Moment hierarchy for the spin-3/2 Heisenberg model on the tetragonal lattice, J = (1, 0.3)

Spins 3/2 sit on the infinite tetragonal lattice (square layers in a simple stack). Its 3D cell has one site (A), and A(1,0,0) is A shifted by (1,0,0) cells. Each cell's three bonds form two symmetry classes:
class 1, J₁ = 1: A–A(1,0,0), A–A(0,1,0) (in a layer, making sheets)
class 2, J₂ = 0.3: A–A(0,0,1) (between layers, making chains)
H = Σ J Sᵢ·Sⱼ counts each bond once, with ħ = 1. Bound the ground-state energy per site, e.

Bounds and proved ranges are rounded outwards (lower ends down, upper ends up), and a tiny safety margin can shift even round values. Gaps and percentages come from the printed numbers.

Let c₁, c₂ be the means of ⟨S·S⟩ over each class. Then e = 2c₁ + 0.3 c₂. Squares give a first bound. Their four-spin terms cancel by S×S = iS, and an unbonded pair is given its extreme S·S.
Let S be A's spin, and L₁ the sum over A(1,0,0), A(−1,0,0), A(0,1,0), A(0,−1,0) and L₂ the sum over A(0,0,1), A(0,0,−1). For U = −7.8 S − 1.5 L₁ − 0.4 L₂ + iS×(L₁ + 0.3 L₂) and V = 11.7 + S·(L₁ + 0.3 L₂),
  0 ≤ U†·U + V² = 365.04 + 58.4 S·L₁ + 17.61 S·L₂ + 6L₁² + 3.45 L₁·L₂ + 0.4975 L₂².
On average S·L₁ = 4c₁, S·L₂ = 2c₂, L₁² ≤ 42, L₁·L₂ ≤ 18 and L₂² ≤ 12, so 233.6 c₁ + 35.22 c₂ ≥ −685.11.
Multiplying by 0.008562 gives e ≥ −5.86592 + R, with the remainder R = −0.00009 c₁ − 0.00156 c₂ (rounded away from zero). Since c₁ ≤ 9/4 and c₂ ≤ 9/4, R ≥ −0.00372. So e ≥ −5.8697.

Any state bounds e from above. These repeat a unit along the given cell vectors, perhaps with commuting or disjoint gates on top, so that interval arithmetic can evaluate them on the infinite lattice.
optimized unit | repeated by | e ≤
two unentangled spins | (1,1,0) (1,0,1) (0,1,1) | −5.175 + 10⁻⁶
two spins with 6 commuting gates exp(−iθSᶻSᶻ), one a bond, in local axes | (1,1,0) (1,0,1) (0,1,1) | −5.5284
two 8-site clusters | (2,−1,−1) (1,2,1) (0,2,−2) | −5.4061
two 8-site clusters joined by seven 2-site gates | (2,2,0) (2,−1,1) (1,−1,−2) | −5.4933

The matrix ⟨P†Q⟩ over any list of operators is positive semidefinite in every state. A ground state averaged over symmetries keeps its energy, so entries can be equated under translations and 16 point operations, and many vanish or coincide by spin symmetries and time reversal. Optimizing over the remaining entries, or moments, is a semidefinite program, whose dual certificate is verified in interval arithmetic. The list is centred on A, with 1 included, and reach is the sum of an operator's sites' distances from the centre, in bonds. For example, with A, A(1,0,0), A(0,0,1) as sites 0 to 2, the matrix's real part, summed over components, includes
P \ Q | S₀ | S₁ | S₂ | iS₀×S₁ | iS₀×S₂
S₀ | 15/4 | c₁ | c₂ | −c₁ | −c₂
S₁ | c₁ | 15/4 | ⟨S₁·S₂⟩ | c₁ | 0
S₂ | c₂ | ⟨S₁·S₂⟩ | 15/4 | 0 | c₂
iS₀×S₁ | −c₁ | c₁ | 0 | 225/16 − c₁ − ⟨(S₀·S₁)²⟩ | (15/4)⟨S₁·S₂⟩ − Re⟨(S₀·S₁)(S₀·S₂)⟩
iS₀×S₂ | −c₂ | 0 | c₂ | (15/4)⟨S₁·S₂⟩ − Re⟨(S₀·S₁)(S₀·S₂)⟩ | 225/16 − c₂ − ⟨(S₀·S₂)²⟩

rung | operators added (how many) | moments | e ≥ | relative gap to −5.5284 | uncertified c₁, c₂ | seconds
1 | Sᵢ to reach 1 (7) | 6 | −8.6251 | 56% | −3.75, −3.75 | <0.1
2 | Sᵢ to reach 3 (63) | 49 | −8.6251 | 56% | −3.75, −3.75 | <0.1
3 | Sᵢ·Sⱼ on bonds to reach 5 (114) | 187 | −8.6251 | 56% | −3.75, −3.75 | 0.2
4 | Sᵢ×Sⱼ on bonds to reach 5 (114) | 447 | −5.7038 | 3.2% | −2.52, −2.21 | 0.8
5 | rank-2 SᵢSⱼ on bonds to reach 5 (114) | 447 | −5.7030 | 3.2% | −2.52, −2.21 | 1
6 | products of spins two steps apart to reach 2 (99) | 1002 | −5.6366 | 2.0% | −2.50, −2.16 | 2
7 | three-spin products to reach 2 (60) | 1096 | −5.6300 | 1.8% | −2.49, −2.15 | 3
8 | Sᵢ to reach 4 (129); Sᵢ·Sⱼ on bonds to reach 7 (264); Sᵢ×Sⱼ on bonds to reach 7 (264); rank-2 SᵢSⱼ on bonds to reach 7 (264) | 2404 | −5.6147 | 1.6% | −2.49, −2.15 | 23
Rank 2 is the symmetric traceless part of the tensor product, and pairs two steps apart get all three products. Three-spin products live on connected triples, as Sᵢ(Sⱼ·Sₖ) and Sᵢ·(Sⱼ×Sₖ). The levels of a two-arm star require 2c₂ ≥ −6, but rungs 1, 2 and 3 have −7.50, −7.50 and −7.50. Rung 4 has −4.42.

Starting from rung 7's −5.6300, each group of operators is either dropped or extended by one shell, and the extensions' gains were used to choose rung 8:
operators | e ≥ if dropped | next reach (how many) | moments | e ≥ if extended
Sᵢ | −5.7251 | 4 (129) | 1392 | −5.6243
Sᵢ·Sⱼ on bonds | −5.6443 | 7 (264) | 1438 | −5.6299
Sᵢ×Sⱼ on bonds | −5.7130 | 7 (264) | 1766 | −5.6192
rank-2 SᵢSⱼ on bonds | −5.6300 | 7 (264) | 2108 | −5.6300
products of spins two steps apart | −5.6440 | 4 (513) | 2542 | −5.6248
three-spin products | −5.6366 | 3 (180) | 1648 | −5.6230
Dropping Sᵢ costs most, 0.0951 or 94% of that rung's gap. Of the extensions that were run, that of Sᵢ×Sⱼ on bonds gains most, 0.0108 or 11% of that rung's gap.

Rung 8 raises the −5.8697 worked out above to −5.6147, with a separate certificate that isn't printed. So −5.6147 ≤ e ≤ −5.5284, which is 0.3534 to 0.4397 below the unentangled state's −5.175. Quantum Monte Carlo on 1000 sites at temperature 1/20 gives an uncertified −5.5896 ± 0.0011, 29% of the way from the lower bound to the upper. Minimizing and maximizing a mean under rung 7 and e ≤ −5.5284 bounds it too.
symmetry-averaged mean | rung 8, uncertified | best trial state | proved range
c₁ | −2.485 | −2.436 | −2.521 to −2.396
c₂ | −2.147 | −2.191 | −2.449 to −1.623
S·S on A–A(1,1,0) (2 steps) | 2.148 | not run | 1.958 to 2.237
S·S on A–A(1,0,1) (2 steps) | 2.050 | not run | 1.581 to 2.217
S·S on A–A(1,1,1) (3 steps) | −2.043 | not run | −2.291 to −1.546
S·S on A–A(2,1,0) (3 steps) | −2.075 | not run | −2.308 to −1.720
S·S on A–A(2,1,1) (4 steps) | 2.025 | not run | not run

At other values of J₂, rung 7 and a state with commuting gates, its repeating unit and angles chosen afresh for each row, give these bounds, beside the rung's uncertified means:
J₂ | e ≥ | e ≤ | relative gap | c₁ | c₂ | S·S on A–A(1,1,0)
−0.3 | −5.6153 | −5.5144 | 1.8% | −2.50 | 2.05 | 2.16
−0.1 | −5.2177 | −5.0967 | 2.4% | −2.51 | 1.90 | 2.14
0.1 | −5.2177 | −5.0984 | 2.3% | −2.51 | −1.93 | 2.14
0.5 | −6.0720 | −5.9735 | 1.6% | −2.47 | −2.26 | 2.16
0.7 | −6.5319 | −6.4309 | 1.6% | −2.45 | −2.33 | 2.15
1.1 | −7.4876 | −7.3739 | 1.5% | −2.40 | −2.44 | 2.14